A wire with eight sharp bends

A hard-walled strip of width 1 has mitred corners. Its centre line comes from infinity, turns 120° left at A, runs 2, turns 120° right at B, runs 2, turns 60° left at C, runs 1, turns 75° left at D, runs 2, turns 60° right at E, runs 1.5, turns 60° left at F, runs 1.5, turns 120° right at G, runs 1.5, turns 30° right at H, and goes on for ever. Bound the eigenvalues λₙ of −∇² below the continuum's edge π².

Bounds are rounded outwards (lower ones down, upper ones up). Gaps and binding energies come from the printed numbers.

A 60° sector of radius 2 fits into the outer corner at G, out to the inner corner. The first zero of J₃ is below 6.381, so λ₁ ≤ (6.381/2)² ≤ 10.18, too high to show binding.

Let the two leads start 1/4 beyond the first and last inner corners. Cut each lead off. A hard wall at the cut raises the levels. A Robin wall with the coefficient κ = √(t − ε), where t is that lead's threshold, can only lower any level that lies below the energy ε. With ε at the edge, finite elements (Lehmann–Goerisch from below, Ritz from above) bracket the count:

lead kept, in widths | Robin levels ≥ | hard levels ≤ | count | time
0 | 7.124, 7.775, 8.552, 9.389, 10.10 | 7.569, 7.908, 9.182, 9.555, 10.19 | 4 | 0.5 s
1/2 | 7.310, 7.823, 8.670, 9.394, 10.09 | 7.407, 7.857, 8.878, 9.427, 10.16 | 4 | 0.6 s
3/2 | 7.353, 7.837, 8.741, 9.400, 10.05 | 7.364, 7.843, 8.771, 9.408, 10.14 | 4 | 0.8 s

Putting ε at each level gives the lower bounds below, and trial tails that decay at the rate κ give the upper ones. Binding is the edge minus the upper bound.

n | κ | lower | upper | binding/edge | gap/binding
1 | 1.583 | 7.3562 | 7.3606 | 25.4% | 0.18%
2 | 1.424 | 7.8387 | 7.8406 | 20.6% | 0.094%
3 | 1.054 | 8.7565 | 8.7576 | 11.3% | 0.099%
4 | 0.6819 | 9.40415 | 9.40430 | 4.71% | 0.032%

So exactly four levels lie below the edge. By the same method, a lone bend has its lowest level in [9.8597, 9.8599] at 30°, [9.7195, 9.7199] at 60°, [9.5159, 9.5166] at 75° and [7.9131, 7.9186] at 120°. So by the upper bounds λ₁ binds 1.29 times as strongly as the sharpest bend alone. The table gives the trial probabilities (uncertified).

n | AB | BC | CD | DE | EF | FG | GH | both ends
1 | 53.8% | 23.3% | 0.3% | 0.1% | <0.1% | <0.1% | <0.1% | 22.5%
2 | <0.1% | <0.1% | <0.1% | 0.1% | 4.0% | 48.2% | 45.5% | 2.2%
3 | 26.4% | 33.0% | 5.5% | 2.8% | 0.1% | <0.1% | <0.1% | 32.2%
4 | 4.9% | 8.8% | 26.6% | 45.7% | 9.2% | 0.5% | 0.6% | 3.7%